A moment bootstrap for the ionic t–V model on the plaquette ladder at n = 1/2

Spinless fermions move on an infinite one-dimensional lattice with sites A, B, C and D in each cell. Each cell's bonds, with the far end's cell offset in brackets, are of three types:
  α (in plaquettes): A–B, C–D, with t = 1, V = −1
  β (in plaquettes): A–C, B–D, with t = 1, V = −1
  γ (between plaquettes): B–A(1), D–C(1), with t = 0.5, V = −0.5
Each site has three bonds.

  H = Σ_bonds [−t T_ij + V q_i q_j] + Σ_sites ε q_i,

with T_ij = c†_i c_j + h.c. and q_i = n_i − ½. Here ε = 0.5 on A and D; ε = −0.5 on B and C. There are n = 1/2 fermions per site, or 2 per cell, and e is the ground-state energy per site. Which families of operators raise the lower bound on e most?

Bounds on e are rounded outwards (lower ones down, upper ones up). Gaps and percentages come from the rounded bounds.

For any operators O_a, the matrix ⟨O_a† O_b⟩ is positive semidefinite. The expectation values (moments) of a ground state averaged over the symmetries of H, particle–hole included, obey this. So the least energy of all symmetric moments that do, and that have the given density, is a lower bound, which a sum of squares certifies. Sites are named by position, so B1 is site B of cell 1. The equations of motion
  [c(A1), H] = −0.5 c(B0) + 0.5 c(A1) − [c(B1) + c(C1)] − 0.5 q(B0) c(A1) − [q(B1) + q(C1)] c(A1),
  [c(B0), H] = −[c(A0) + c(D0)] − 0.5 [c(B0) + c(A1)] − [q(A0) + q(D0)] c(B0) − 0.5 q(A1) c(B0)
suggest which O to try.

Positive density matrices on single bonds, kept throughout, give e ≥ −0.96226. At that optimum the amplitudes g = ⟨c†_i c_j⟩ around site A have Σg² = 3 × 0.4903² ≈ 0.721, above Pauli's limit ⟨n⟩(1 − ⟨n⟩) = 0.402 × 0.598 ≈ 0.240. Operators are taken from windows: those of radius 0 to 7, counted in bonds, around the sites B0 A1 hold 2, 6, 10, 14, 18, 22, 26 and 30 sites. Taking as O every c_i and c†_i in the largest window gives −0.63289. With windows of radius 0, 1, 2, 3, 5 and 7 this bound is −0.96226, −0.70861, −0.63860, −0.63629, −0.63352 and −0.63289.

Upper bounds come from trial states. Uncorrelated sites, filled at random so as to minimize just the on-site terms, have energy 0.0625. A Hartree–Fock state with about equal densities on equivalent sites gives e ≤ −0.56230. Matrix-product states of bond dimension 16, 40 and 100 give e ≤ −0.57536, −0.57581 and −0.57583. A gap is the distance from a lower bound to −0.57583, relative to the energy 0.0625 + 0.57583 = 0.63833 gained over the uncorrelated sites.

Each round now tries every remaining family and keeps the best. One-site operators fill the window of radius 7, and the others that of radius 6, which has 36 bonds. Here a pair i, j is a bond; l is two bonds from i. Adjoints are included. The 6-site ρ is the density matrix of the sites A0 B0 C0 D0 A1 C1. A ground state also has ⟨[H, O]⟩ = 0, which is tried for number-conserving O of low degree whose equation needs no new moments. Trials above a size limit were skipped. Each entry is the rise of the rounded lower bound, in percent of the distance 0.05706 from −0.63289 to the upper bound, and 0 stands for anything under 0.05.
family | new moments at first | round 1 | round 2 | round 3 | round 4
{n_i, c†_i c_j} | 260 | 20.7 | 1.3 | 0.5 | 0.6
c_i c_j | 74 | 0 | 0 | 0 | 0
q_i c_j | 380 | 53.6 | 8.1 | kept | kept
c_i c_l | 115 | 0 | 0 | 0 | 0
q_i c_l | 577 | 0 | 1.4 | not tried | not tried
6-site ρ | 240 | 68.4 | kept | kept | kept
⟨[H, O]⟩ = 0 | 0 | no equations | 0.6 | 1.0 | kept
Once 6-site ρ is in, the gain from q_i c_l grows from 0% to 1.4%. Once 6-site ρ is in, the gain from ⟨[H, O]⟩ = 0 grows from 0% to 0.6%. Most of what q_i c_j offered in round 1 is also supplied by 6-site ρ. Most of what {n_i, c†_i c_j} offered in round 1 is also supplied by 6-site ρ.

In the ladder each row adds to those above it. The last columns are some uncertified means at one optimum. Sums and limits use their unrounded values.
added | moments | largest matrix | seconds for this solve alone | lower bound | gap | T_ij on α | q_i q_j on α | T_ij on β | q_i q_j on β | T_ij on γ | Σg² | Pauli's limit
bonds only | 7 | 2 | <0.1 | −0.96226 | 61% | 0.981 | −0.250 | 0.981 | −0.250 | 0.981 | 0.721 | 0.240
c_i | 48 | 30 | <0.1 | −0.63289 | 8.9% | 0.535 | −0.033 | 0.435 | 0.014 | 0.429 | 0.165 | 0.242
6-site ρ | 288 | 30 | 0.2 | −0.59385 | 2.8% | 0.518 | −0.044 | 0.423 | −0.014 | 0.439 | 0.160 | 0.240
q_i c_j | 625 | 102 | 0.9 | −0.58924 | 2.1% | 0.504 | −0.039 | 0.434 | −0.017 | 0.411 | 0.153 | 0.240
⟨[H, O]⟩ = 0 | 625 | 102 | 1 | −0.58865 | 2.0% | 0.503 | −0.038 | 0.444 | −0.021 | 0.396 | 0.152 | 0.240
{n_i, c†_i c_j} | 854 | 103 | 2 | −0.58831 | 2.0% | 0.500 | −0.039 | 0.445 | −0.022 | 0.398 | 0.152 | 0.239
all the others at once | 2133 | 194 | 12 | −0.58341 | 1.2% | 0.494 | −0.042 | 0.452 | −0.028 | 0.388 | 0.150 | 0.238

From the bound −0.58831 after round 4, leaving out c_i costs 0.01021; 6-site ρ costs 0.00911; q_i c_j costs 0.00442; ⟨[H, O]⟩ = 0 costs 0.00064; {n_i, c†_i c_j} costs 0.00034.

The gap 0.00758 of the best bound splits among the terms of H by the difference of their uncertified means:
term | coefficient per site | mean in the bound | in the best trial state | part of the gap
q_i on A and D | 0.25 | −0.10872 | −0.12491 | −0.00405
q_i on B and C | −0.25 | 0.10872 | 0.12491 | −0.00405
T_ij on α bonds | −0.5 | 0.49394 | 0.50415 | −0.00511
q_i q_j on α bonds | −0.5 | −0.04170 | −0.05824 | 0.00827
T_ij on β bonds | −0.5 | 0.45225 | 0.44670 | 0.00278
q_i q_j on β bonds | −0.5 | −0.02813 | −0.04143 | 0.00665
T_ij on γ bonds | −0.25 | 0.38778 | 0.39497 | −0.00180
q_i q_j on γ bonds | −0.25 | −0.02433 | −0.04384 | 0.00488
These approximate parts add up to 0.00757.

Result: −0.58341 ≤ e ≤ −0.57583, a gap of 1.2%. The best mean-field energy found, −0.56230, is too high by 0.01353 to 0.02111.